Ranking 4 shapes of H₆⁵⁺

Shape I: Sites 1–6 are fixed at (0,0,1), (0,1,1), (1,0,1), (1,1,1), (2,1,0) and (2,1,1), in units of 3.5.
Shape II: Sites 1–6 are fixed at (0,0,0), (0,0,1), (0,1,1), (1,1,1), (2,1,0) and (2,1,1), in units of 3.5.
Shape III: Sites 1–6 are fixed at (0,0,0), (0,0,1), (0,1,0), (1,0,1), (1,1,1) and (2,1,1), in units of 3.5.
Shape IV: Sites 1–6 are fixed at (0,0,0), (0,1,0), (0,1,1), (1,1,1), (2,1,1) and (2,2,1), in units of 3.5.
Each site holds a proton. An electron in ℝ³ has H = −½Δ − Σ Zᵢ/rᵢ in atomic units, Zᵢ being the 6 charges and rᵢ its distances to them. How do I, II, III and IV rank by the ground energy E, and by E + U with the nuclear repulsion U?

Bounds are rounded outwards (lower ones down, upper ones up). Differences and the percentage come from the printed bounds.

First, each one's point group, its repulsion, and the upper bound from an atomic orbital exp(−Zᵢrᵢ) on the best site:
I (C₁): U = 6/3.5 + 4/√24.5 + 1/√36.75 + 1/7 + 2/√61.25 + 1/√73.5 is in [3.20241, 3.20242]. Site 4 feels the potential 3/3.5 + 2/4.95 ≈ 1.26, and gives E ≤ −1.75.
II (C₁): U = 5/3.5 + 3/√24.5 + 1/√36.75 + 1/7 + 3/√61.25 + 2/√73.5 is in [2.95908, 2.95909]. Site 4 feels the potential 2/3.5 + 2/4.95 + 1/6.06 ≈ 1.14, and gives E ≤ −1.63.
III (C₁): U = 5/3.5 + 5/√24.5 + 2/√36.75 + 2/√61.25 + 1/√73.5 is in [3.14083, 3.14084]. Site 4 is as in II.
IV (C₁): U = 5/3.5 + 3/√24.5 + 1/√36.75 + 1/7 + 2/√61.25 + 2/√73.5 + 1/10.5 is in [2.92655, 2.92656]. Site 4 is as in II.

By Lieb's monotonicity theorem, E can't fall if none of the 15 distances shrinks.
E(I) ≤ E(II): sending I's sites 1–6 to II's 2, 1, 3, 4, 5, 6 stretches R₂₄ from 3.5 to 6.06, R₂₆ from 7 to 8.57, R₃₅ from 6.06 to 7.83 and R₃₆ from 4.95 to 7.
E(II) ≤ E(IV): sending II's sites 1–6 to IV's 1, 2, 3, 4, 6, 5 stretches R₁₅ from 7.83 to 10.5.
E(III) ≤ E(II): sending III's sites 1–6 to II's 2, 3, 1, 4, 6, 5 stretches R₁₅ from 6.06 to 7.83, R₂₅ from 4.95 to 7 and R₃₅ from 4.95 to 8.57.

Write E = −k²/2. Relative to −½Δ + k²/2, each k/rᵢ has the eigenvalue 1/n on the nth shell of Sturmians (hydrogen orbitals with exponent k) about its site. Raising these to 1/(N+1) past shell N can only strengthen the attraction, and dropping them only weaken it, so finite matrices enclose E (Birman–Schwinger). The table has these enclosures, and how many of the 6 pairs they order.
N | I | II | III | IV | by E | by E+U | time
2 | [−3.56, −0.92] | [−3.56, −0.86] | [−3.56, −0.90] | [−3.56, −0.86] | 0 | 0 | 0.1 s
4 | [−2.11, −1.43] | [−2.08, −1.28] | [−2.09, −1.39] | [−2.08, −1.27] | 0 | 0 | 0.2 s
6 | [−1.88, −1.71] | [−1.78, −1.54] | [−1.83, −1.65] | [−1.78, −1.53] | 0 | 0 | 0.8 s
8 | [−1.837, −1.788] | [−1.720, −1.643] | [−1.784, −1.726] | [−1.717, −1.638] | 5 | 4 | 3.7 s

N = 8 leaves open I/III, II/IV in E + U. The ground state is invariant under its point group, and the same shells give a floor ρ under the second invariant level. So an invariant Gaussian trial function with variance σ² has Temple's E ≥ ⟨H⟩ − σ²/(ρ − ⟨H⟩).
I: 678 functions (31 s) give E ≤ ⟨H⟩ ≤ −1.817207 and σ² ≤ 3.85×10⁻⁵; with ρ = −1.68, E(I) ≥ −1.817207 − 3.85×10⁻⁵/0.137207 ≥ −1.81749.
II: 678 functions (28 s) give E ≤ ⟨H⟩ ≤ −1.689541 and σ² ≤ 2.36×10⁻⁵; with ρ = −1.64, E(II) ≥ −1.689541 − 2.36×10⁻⁵/0.049541 ≥ −1.69002.
III: 678 functions (33 s) give E ≤ ⟨H⟩ ≤ −1.761235 and σ² ≤ 2.84×10⁻⁵; with ρ = −1.69, E(III) ≥ −1.761235 − 2.84×10⁻⁵/0.071235 ≥ −1.76164.
IV: 678 functions (32 s) give E ≤ ⟨H⟩ ≤ −1.686395 and σ² ≤ 2.24×10⁻⁵; with ρ = −1.63, E(IV) ≥ −1.686395 − 2.24×10⁻⁵/0.056395 ≥ −1.68680.

With the best bounds above, the differences in E are III − I in [0.05556, 0.05626], II − III in [0.07121, 0.07210] and IV − II in [0.00274, 0.00363]. So I < III < II < IV. The widest enclosure is 0.37% of the least difference between I and IV, 0.130407. The differences in E + U are II − IV in [0.02889, 0.02980], III − II in [0.10964, 0.11055] and I − III in [0.00531, 0.00603]. So IV < II < III < I.